Which solvable potential comes closest to a sum of two powers?

In the continuum in three dimensions, H = −∇² + V(r) (ħ = 1, mass ½), with V(r) = r^(5/2) + 4r. With n radial nodes, bound the levels (n = 0, ℓ = 3), (n = 2, ℓ = 1), (n = 0, ℓ = 6) and (n = 2, ℓ = 3) by pointwise comparison with solvable potentials. Errors, in brackets, are relative to the kinetic energy.

Bounds are rounded outwards (lower ones down, upper ones up). Errors and the gap come from the printed numbers.

Let U be V plus the centrifugal term. If U − W ≥ c everywhere, min–max puts each level above c plus W's level, and U − W ≤ c puts it below. Each c is proved in interval arithmetic, for rounded parameters. Only some of the forms tried are listed. On each side the last is the best, leaving aside any that barely improves on a simpler one. Errors are measured from the middle of the node count's interval.

For n = 0, ℓ = 3, U = r^(5/2) + 4r + 12/r², and a validated node count gives 17.4682 < E < 17.4683, with a kinetic energy near 7.59.
- The pseudoharmonic form, W = s(s − 1)/r² + b²r², has the level b(4n + 2s + 1). With s = 3.9 and b = 1.65: W = 11.31/r² + 2.7225r² and U − W ≥ 2.9341, tightest at r ≈ 1.3. Adding 1.65·8.8 ≈ 14.5200 gives E ≥ 17.454 (0.19%).
- The Pöschl–Teller form, W = α²s(s − 1)/sinh²(αr) − α²b(b + 1) sech²(αr), has the level −α²(b − s − 2n)² if b > s + 2n. With α = 0.054, s = 3.92 and b = 571: W = 0.0333777024/sinh²(0.054r) − 952.400592 sech²(0.054r) and U − W ≥ 955.1839, tightest at r ≈ 1.1 and 2.0. Adding −(0.054·567.08)² ≈ −937.7265 gives E ≥ 17.457 (0.15%).
- The trigonometric Rosen–Morse form, W = s(s − 1)α²/sin²(αr) − bα cot(αr), has the level −b²/(2n + 2s)² + α²(n + s)² inside a wall at π/α. With α = 0.76, s = 4.93 and b = 15.7: W = 11.19094224/sin²(0.76r) − 11.932 cot(0.76r) and U − W ≤ 6.0505, tightest at r ≈ 1.2 and 1.9. Adding 3.7468² − (15.7/9.86)² ≈ 11.5031 gives E ≤ 17.554 (1.1%).
The gap is 1.3%. This is how far the two best curves lie from U:
r | 0.86 | 1.2 | 1.6 | 2 | 2.4
probability inside r | 2% | 16% | 53% | 86% | 98%
Pöschl–Teller, below | 0.051 | 0.002 | 0.008 | 0.00006 | 0.028
trigonometric Rosen–Morse, above | 0.389 | 0.0005 | 0.031 | 0.007 | 0.472

For n = 2, ℓ = 1, U = r^(5/2) + 4r + 2/r², and a validated node count gives 23.980 < E < 23.981, with a kinetic energy near 10.9.
- Oscillator, with s = 2 and b = 1.73: W = 2/r² + 2.9929r² and U − W ≥ 0, tightest at r ≈ 0 and 4.0. Adding 1.73·13 ≈ 22.49 gives E ≥ 22.4 (15%).
- Pseudoharmonic, with s = 1.9 and b = 1.67: W = 1.71/r² + 2.7889r² and U − W ≥ 2.433, tightest at r ≈ 0.73. Adding 1.67·12.8 ≈ 21.376 gives E ≥ 23.80 (1.7%).
- Pöschl–Teller, with α = 0.087, s = 1.94 and b = 226: W = 0.0138028284/sinh²(0.087r) − 388.304838 sech²(0.087r) and U − W ≥ 390.413, tightest at r ≈ 0.60 and 2.5. Adding −(0.087·220.06)² ≈ −366.539 gives E ≥ 23.87 (1.0%).
- Trigonometric Rosen–Morse, with α = 0.82, s = 2.88 and b = 12.1: W = 3.64064256/sin²(0.82r) − 9.922 cot(0.82r) and U − W ≤ 10.44, tightest at r ≈ 0.60 and 2.4. Adding 4.0016² − (12.1/9.76)² ≈ 14.476 gives E ≤ 24.92 (8.6%).

For n = 0, ℓ = 6, U = r^(5/2) + 4r + 42/r², and a validated node count gives 27.5326 < E < 27.5327, with a kinetic energy near 12.5.
- Pseudoharmonic, with s = 6.96 and b = 1.66: W = 41.4816/r² + 2.7556r² and U − W ≥ 2.741, tightest at r ≈ 2.4. Adding 1.66·14.92 ≈ 24.7672 gives E ≥ 27.508 (0.20%).
- Pöschl–Teller, with α = 0.021, s = 6.95 and b = 3753: W = 0.0182364525/sinh²(0.021r) − 6213.144042 sech²(0.021r) and U − W ≥ 6216.0196, tightest at r ≈ 2.1. Adding −(0.021·3746.05)² ≈ −6188.5048 gives E ≥ 27.514 (0.15%).
- Trigonometric Rosen–Morse, with α = 0.58, s = 8.56 and b = 34.2: W = 21.76965504/sin²(0.58r) − 19.836 cot(0.58r) and U − W ≤ 6.9234, tightest at r ≈ 1.7 and 2.5. Adding 4.9648² − (34.2/17.12)² ≈ 20.6586 gives E ≤ 27.582 (0.39%).

For n = 2, ℓ = 3, U = r^(5/2) + 4r + 12/r², and a validated node count gives 30.7803 < E < 30.7804, with a kinetic energy near 14.3.
- Pseudoharmonic, with s = 3.95 and b = 1.67: W = 11.6525/r² + 2.7889r² and U − W ≥ 2.4952, tightest at r ≈ 2.7. Adding 1.67·16.9 ≈ 28.2230 gives E ≥ 30.718 (0.44%).
- Pöschl–Teller, with α = 0.021, s = 3.95 and b = 3787: W = 0.0051387525/sinh²(0.021r) − 6326.213796 sech²(0.021r) and U − W ≥ 6328.7449, tightest at r ≈ 0.81 and 2.6. Adding −(0.021·3779.05)² ≈ −6298.0175 gives E ≥ 30.727 (0.37%).
- Trigonometric Rosen–Morse, with α = 0.66, s = 5.25 and b = 23.3: W = 9.719325/sin²(0.66r) − 15.378 cot(0.66r) and U − W ≤ 10.974, tightest at r ≈ 0.97 and 2.8. Adding 4.785² − (23.3/14.5)² ≈ 20.314 gives E ≤ 31.29 (3.6%).

By these comparisons, the step from (n = 0, ℓ = 3) up to (n = 2, ℓ = 1) is between 6.3 and 7.5, which proves their order.